Finite-size gap criteria for a 6-state chain with a matrix-product ground state

On an infinite chain with the states |0⟩, |1⟩, |2⟩, |3⟩, |4⟩, |5⟩, Ω has amplitudes ⋯A(s₁)A(s₂)⋯, where
A(0) = [[0,0,0], [0,0,0], [1,0,0]]
A(1) = [[0,0,2], [0,0,0], [0,0,0]]
A(2) = [[0,0,0], [0,0,0], [0,1,0]]
A(3) = [[0,0,0], [0,0,0], [0,0,2]]
A(4) = [[0,1,0], [0,0,1], [1,0,0]]
A(5) = [[0,0,0], [1,0,0], [0,1,0]]
In H = Σhᵢ, each h projects 2 adjacent sites on the kernel of their density matrix in Ω. Bound the bulk gap Δ.

All bounds are rounded outwards (lower ones down, upper ones up). The percentage width comes from the printed bounds, as does the percentage after “at least”, which is rounded down.

The entries of A(s₁)A(s₂) give the 2-site states that occur in Ω:
(1,1): 2|10⟩ + 2|14⟩ + |45⟩
(1,2): 2|12⟩ + 2|15⟩
(1,3): 4|13⟩ + |44⟩
(2,1): |40⟩ + |44⟩
(2,2): |42⟩ + |45⟩ + |54⟩
(2,3): 2|43⟩ + 2|51⟩
(3,1): |25⟩ + 2|30⟩ + 2|34⟩ + |55⟩
(3,2): |04⟩ + 2|32⟩ + 2|35⟩ + |44⟩
(3,3): 2|01⟩ + |24⟩ + 4|33⟩ + 2|41⟩ + |54⟩
They span 9 of 36 dimensions. Products of length 2 span all 3×3 matrices and 3 sites have exactly 9 zero-energy states. So on any longer stretch those differ only by their end indices, and Ω is the infinite chain's only one. The range of h is the orthogonal complement, spanned by these vectors:
|00⟩; |02⟩; |03⟩; |05⟩; |11⟩; |20⟩; |21⟩; |22⟩; |23⟩; |31⟩; |50⟩; |52⟩; |53⟩
|01⟩ − |41⟩; |10⟩ − |14⟩; |01⟩ − |33⟩ + |41⟩; |24⟩ + |42⟩ − |54⟩; |01⟩ − |24⟩ + |42⟩ − |54⟩; |10⟩ − |24⟩ + |42⟩ − 2|45⟩ + |54⟩
|32⟩ − |35⟩; 2|04⟩ − |32⟩; |13⟩ + |32⟩ + |35⟩ + 4|40⟩ − 4|44⟩
|12⟩ − |15⟩
|25⟩ − |55⟩; |30⟩ − |34⟩; |25⟩ − |30⟩ + |55⟩
|43⟩ − |51⟩

H² is H plus anticommutators, and only those of overlapping terms can be negative. Projectors obey {h₁,h₂} ≥ −c(h₁ + h₂), where c² is the largest eigenvalue x < 1 of h₁h₂. Its distinct blocks with such an x above 0:
On the 54 states connected to |001⟩ h₁ and h₂ have ranks 37 and 37; x = 0.528
On the 52 states connected to |004⟩ h₁ and h₂ have ranks 36 and 36; x = 0.543
On the 59 states connected to |011⟩ h₁ and h₂ have ranks 42 and 42; x = 0.486
So c ≤ 0.737: H² ≥ (1 − 2c)H has coefficient −0.474 and fails.

Finite-size criteria. Let εₘ be the least nonzero level of m consecutive terms. Here ε₃ ≥ 0.2877, so for weights wⱼ the translates of (Σwⱼhⱼ)² sum to at least ε₃(Σwⱼ)²H/3, by Cauchy–Schwarz. That sum counts the products of terms n apart with weight qₙ = Σwⱼwⱼ₊ₙ. Compared with q₁H², it lacks only products of commuting terms, which are ≥ 0, and h² = h bounds its excess.
Knabe's flat weights: w = (1, 1, 1), q = (3, 2, 1), so 2H² + H ≥ (3²/3)·0.2877H, which is empty unless ε₃ > 1/3.
Gosset and Mozgunov's j(m + 1 − j): w = (3, 4, 3), q = (34, 24, 9), so 24H² + 10H ≥ (10²/3)·0.2877H, which is empty unless ε₃ > 3/10.

The transfer map E(X) = ΣA(s)XA(s)ᵀ is [[0,1,4], [1,0,1], [2,2,4]] on X₁₁,X₂₂,X₃₃ and [[0,1,0], [1,0,1], [1,0,0]] on X₁₂,X₂₃,X₃₁ (likewise transposed). From (x + 1)²(x − 6)(x³ − x − 1)² = 0 its top eigenvalue is λ = 6, with left eigenvector L = diag(2, 2, 5) and right R = diag(5, 2, 7). The next in modulus is 1.325, so the correlation length is 0.662.

One site has density matrix [[25,0,0,0,25,0], [0,56,0,0,0,0], [0,0,10,0,0,10], [0,0,0,140,0,0], [25,0,0,0,43,0], [0,0,10,0,0,20]]/294. A single mode Σₓe^(ikx)(Oₓ − ⟨O⟩)Ω is orthogonal to Ω, so Δ is at most its energy f/S, where f and S are the Fourier sums over all x of ⟨O₀†HOₓ⟩ and of the connected Cₓ = ⟨O₀†Oₓ⟩. The 9 best distinct bounds from the |s⟩⟨t|, with k the best multiple of π/2 or π/3 for each O:
O | ⟨O⟩ | C₀, C₁, C₂ | f | k | S | Δ ≤
|1⟩⟨1| | 4/21 | 68/441, −16/441, 8/1323 | 0.13222 | π | 76/315 | 0.549
|1⟩⟨3| | 0 | 10/21, 0, 0 | 0.489 | 0 | 10/21 | 1.03
|3⟩⟨2| | 0 | 5/147, 0, 0 | 0.03003 | 0 | 5/147 | 0.883
|3⟩⟨3| | 10/21 | 110/441, 40/441, −20/1323 | 0.2882 + 0.2389 cos k | 2π/3 | 50/279 | 0.942
|4⟩⟨1| | 0 | 4/21, 0, 1/189 | 0.189 | 0 | 892/4389 | 0.930
|4⟩⟨2| | 0 | 5/147, 0, 0 | 0.0373 | 0 | 0.0343 | 1.09
|4⟩⟨3| | 0 | 10/21, 0, 0 | 0.44661 | 0 | 0.48075 | 0.929
|4⟩⟨5| | 0 | 10/147, 1/441, 25/10584 | 0.0897 − 0.00607 cos k | 0 | 0.0781 | 1.08
|5⟩⟨0| | 0 | 25/294, 0, 25/10584 | 0.0909 | 0 | 0.0899 | 1.02
Optimizing a plane wave of one tensor B that replaces the A's on 1, 2 sites (45, 270 parameters, 0.2 s) gives Δ ≤ 0.2820, 0.2793 at k = 0.

The lower bounds from each length follow, but no length makes a finite-size criterion positive. A semidefinite program also finds a γ for which H² − γH splits into positive m-term pieces and positive distant products, so Δ ≥ γ.
m | largest matrix | εₘ ≥ | unknowns in the program | γ | seconds
2 | 59 | 0.2633 | 48 | 0.125 | 0.2
3 | 391 | 0.2877 | 4211 | 0.2773 | 45

So 0.2773 ≤ Δ ≤ 0.2793, a width of 0.72% of the upper bound. The level ε₃ exceeds Δ by at least 3.0%.

Multiplying A(4) by t and rebuilding h gives these brackets, from γ on 2 terms and B on 1 site:
t | correlation length | Δ
1/3 | 0.685 | 0.155 to 0.329
1/2 | 0.653 | 0.174 to 0.348
1 | 0.662 | 0.125 to 0.282
2 | 1.44 | 0 to 0.0876
3 | 2.78 | 0 to 0.0240